Bound states of a network with five attractive vertices and one lead

The wires are AB, BC, DF of length 1; AE, BD of length 2; DE of length 3. A half-infinite lead starts at D. A continuous ψ has the energy ∫ψ′² + Σαψ(vertex)², with α = −1 at A, C, D, E and F; α = 0 at B. Count the levels λ = −κ² below the continuum, and bound them.

Bounds on λ and κ are rounded outwards (lower ones down, upper ones up), and for the supersolution κ coth κℓ is rounded down and κ/sinh κℓ up. Percentages and factors come from the printed bounds, and are rounded up.

For given vertex values, named after the vertices, the least energy is approached with ψ linear on the wires and nearly constant on the leads:

A²/2 + 5B²/2 + 5D²/6 − E²/6 − 2AB − AE − 2BC − BD − 2DE/3 − 2DF
= (1/2)(A − 2B − E)² − (2/3)(E + 3B/2 + D/2)² + 2(B − C/2)² − (1/2)C² + (D − F)² − F².

With three negative squares, there are exactly three negative levels.

Cutting every wire at its midpoint lowers all levels, and forcing ψ = 0 at a vertex's neighbours raises the lowest. Either way, each attractive vertex is left at the centre of a star, whose κ solves one equation.

vertex | cut star | pinned star
A | κ[tanh(κ/2) + tanh(κ)] = 1, κ ≤ 0.888 | unbound: Σ1/ℓ = 3/2 ≥ 1
C, F | κ[tanh(κ/2)] = 1, κ ≤ 1.544 | unbound: Σ1/ℓ = 1 ≥ 1
D | κ[1 + tanh(κ/2) + tanh(κ) + tanh(3κ/2)] = 1, κ ≤ 0.449 | unbound: Σ1/ℓ = 11/6 ≥ 1
E | κ[tanh(κ) + tanh(3κ/2)] = 1, κ ≤ 0.714 | κ[coth(2κ) + coth(3κ)] = 1, κ ≥ 0.323

So −2.39 ≤ λ₁ ≤ −0.104.

For given vertex values, the least energy plus κ²∫ψ² is a quadratic form. Its matrix Q has the diagonal α + κ×(leads) + Σκ coth κℓ and the off-diagonals −κ/sinh κℓ. At κ = 0.95, (κ coth κℓ, κ/sinh κℓ) is (1.284, 0.865) for ℓ = 1; (0.993, 0.291) for ℓ = 2; (0.956, 0.111) for ℓ = 3. Rounded down and applied to (12, 16, 50, 11, 5, 34), Q gives

A: 1.277×12 − 0.865×16 − 0.291×5 = 0.029
B: 3.561×16 − 0.865×(12 + 50) − 0.291×11 = 0.145
C: 0.284×50 − 0.865×16 = 0.36
D: 3.183×11 − 0.291×16 − 0.111×5 − 0.865×34 = 0.392
E: 0.949×5 − 0.291×12 − 0.111×11 = 0.032
F: 0.284×34 − 0.865×11 = 0.141

Such a positive vector with no negative row (a supersolution) makes Q positive semidefinite, so λ₁ ≥ −0.9025. In general Q has one negative pivot for each level below −κ². Take the pivots from A to F.

At κ = 0.942 they are 1.27, 2.95, 0.026, 2.84, 0.681, 0.00072, and at 0.941 the negative one is F's −0.0028, so −0.8874 ≤ λ₁ ≤ −0.8854.
At κ = 0.879 they are 1.18, 2.76, −0.036, 3.18, 0.871, 0.00060, and at 0.878 the negative ones are C's −0.037 and F's −0.00076, so −0.7727 ≤ λ₂ ≤ −0.7708.
At κ = 0.5 they are 0.738, 1.57, −0.503, 1.81, −0.029, 0.0021, and at 0.499 the negative ones are C's −0.50, E's −0.031 and F's −0.026, so −0.25000 ≤ λ₃ ≤ −0.24900.

Against those upper bounds, κ² of the deepest cut stars overstates the binding energies by at most a factor of 2.7, a factor of 3.1 and a factor of 3.2, and the supersolution, with κ set just above the numerical ground state's, overstates the first by at most 2.0%.

With R the inverse of the zero-energy form's matrix, changing one α by −1/Rᵥᵥ makes that form singular, and a level passes through zero.

vertex | α | Rᵥᵥ | the count becomes
A | −1 | 1/2 | 4 for α < −3
B | 0 | 0 | 3 for every α
C | −1 | −2 | 2 for α ≥ −1/2
D | −1 | 0 | 3 for every α
E | −1 | −3/2 | 2 for α ≥ −1/3
F | −1 | −1 | 2 for α ≥ 0